⁴²Sc in the d3/2–f7/2 shell model with a surface delta force

⁴²Sc is modelled as five protons and five neutrons outside an inert ³²S core, in the finite basis of the orbits 0d3/2 and 0f7/2 at ε = 0 and 2.9 MeV. They interact only through the surface delta force −4πA δ(Ω₁₂), with all radial integrals set to 1 and A = 0.6 MeV. Bound the ground-state energy E, the lowest of 48,872 levels.

After allowing for any numerical error, bounds are rounded outwards (lower ones down, upper ones up). Gaps come from the printed numbers, and each set of other percentages is rounded to sum to 100%.

Diagonal elements of the interaction V, in MeV:
d3/2–d3/2, J = 0…3: −1.20, −0.72, −0.24, −0.72
d3/2–f7/2, J = 2…5: −2.06, −0.69, −0.46, −0.87 (T = 0) and 0, −0.23, 0, −0.73 (T = 1)
f7/2–f7/2, J = 0…7: −2.40, −1.26, −0.57, −0.59, −0.28, −0.56, −0.14, −0.98
Between J = 0 pairs in d3/2, f7/2, V ≈ [−1.20, −1.70; −1.70, −2.40].

Average over all determinants of protons (d3/2)⁴ (f7/2)¹, neutrons (d3/2)⁴ (f7/2)¹. Pair counts times means of the unrounded V, isospin 0 then 1, are 10·(−0.720000) + 18·(−0.400000) for d3/2–d3/2, 4·(−0.900000) + 12·(−0.300000) for d3/2–f7/2 and (9/16)·(−0.800000) + (7/16)·(−0.342857) for f7/2–f7/2. With Σε = 5.8, this centroid gives E ≤ −16.39.

H is the sum over 45 pairs of V + (ε₁ + ε₂)/9, whose lowest eigenvalues, with their (J, T), are at least −3.198 (0⁺, 1), −1.735 (2⁻, 0), −1.497 (1⁺, 0) and −0.813 (3⁺, 0). So E ≥ 45·(−3.198) ≥ −143.91. By Yang's bound one pair state holds at most 10·16/(2·24) = 10/3 pairs, so filling the multiplets gives E ≥ 10·(−3.198) + (50/3)·(−1.735) + 10·(−1.497) + (25/3)·(−0.813) ≥ −82.65.

Minimizing ⟨H⟩ over two-body density matrices that obey necessary conditions gives a lower bound. Coupled to good angular momentum, the matrix has 24 entries. D, Q and G require ⟨O†O⟩ ≥ 0 for O = aa, a†a† and a†a, and T1 and T2 require ⟨O†O + OO†⟩ ≥ 0 for a†a†a† and a†a†a, in blocks labelled by the rank, parity and isospin of O. Where a row's optimum clearly violates a block not yet imposed, one is named.
conditions | blocks, largest size | E ≥ | gap | violated eigenvalue | time
D | 16, 2 | −143.89 | 2654% | G(1⁺, 0): −4.2 | 10 ms
DQ | 32, 2 | −143.83 | 2652% | G(1⁺, 0): −4.0 | 30 ms
DG | 40, 2 | −24.81 | 82% | Q(0⁺, 1): −0.11 | 40 ms
DQG | 56, 2 | −24.55 | 76% | T2(3/2⁺, 1/2): −0.11 | 50 ms
+T1 | 89, 7 | −24.38 | 73% | T2(9/2⁻, 1/2): −0.075 | 0.1 s
+T2 | 128, 20 | −22.97 | 42% | – | 0.3 s
From above, Hartree–Fock (0.1 s) gives −16.77 and diagonalization in the better parity sector (24,440 states, 1 s) gives −21.02. So −22.97 ≤ E ≤ −21.02 MeV, with the lower bound from the +T2 row, whose own certificate isn't printed. Gaps to that upper bound are shares of 4.63 MeV, the trial state's gain below the centroid.

In the trial state, the DQG certificate's squares make up its gap of 3.53 MeV (G 96%, Q 3%, D 1%). Of its 24 G blocks, these matter most. Listed, from unrounded values, are the lowest eigenvalue at the DQ optimum, the MeV lost if the block is dropped, its squares' value in the trial state, and the main transitions in its leading square.
block | eigenvalue | loss | value | transitions
(0⁺, 1) | 1.50 | 12 | 1.00 | 67% f7/2→f7/2, 33% d3/2→d3/2
(2⁻, 1) | −0.86 | 3.6 | 0.77 | 87% f7/2→d3/2, 13% d3/2→f7/2
(1⁺, 0) | −4.00 | 3.2 | 0.03 | 85% f7/2→f7/2, 15% d3/2→d3/2
(3⁺, 0) | −4.00 | 2.5 | 0.10 | 78% f7/2→f7/2, 22% d3/2→d3/2
(4⁻, 0) | −3.46 | 2.2 | 0.07 | 96% f7/2→d3/2, 4% d3/2→f7/2
(1⁺, 1) | −1.00 | 1.8 | 0.81 | 73% f7/2→f7/2, 27% d3/2→d3/2
(2⁻, 0) | −3.46 | 1.3 | 0.09 | 87% f7/2→d3/2, 13% d3/2→f7/2
(5⁺, 0) | −3.00 | 1.1 | 0.06 | 100% f7/2→f7/2

The orbits' occupations (uncertified), and the number of pairs in the fullest J = 0 isotriplet, with I the total spin:
optimum | d3/2 | f7/2 | pairs | ⟨I²⟩
DQ | 4.00 | 6.00 | 45.00 | −876.0
DQG | 6.21 | 3.79 | 3.74 | 0.0
+T1 | 6.21 | 3.79 | 3.78 | 0.0
+T2 | 6.75 | 3.25 | 3.40 | 1.5
Hartree–Fock | 8.00 | 2.00 | 3.00 | 33.5
diagonalization | 6.94 | 3.06 | 3.26 | 0.0

The lowest level of each of these spins, with the same H, has these two lower bounds and upper bound:
I | DQG | +T2 | E ≤
0 | −24.55 | −22.59 | −21.02
1 | −24.50 | −22.96 | −19.31
2 | −24.41 | −22.86 | −18.68
3 | −24.26 | −22.67 | −18.64
4 | −24.07 | −22.40 | −18.33
5 | −23.84 | −22.07 | −18.59
6 | −23.55 | −21.66 | −18.20
These figures can't order I = 1, 2, 3, 4, 5 or 6 against I = 0.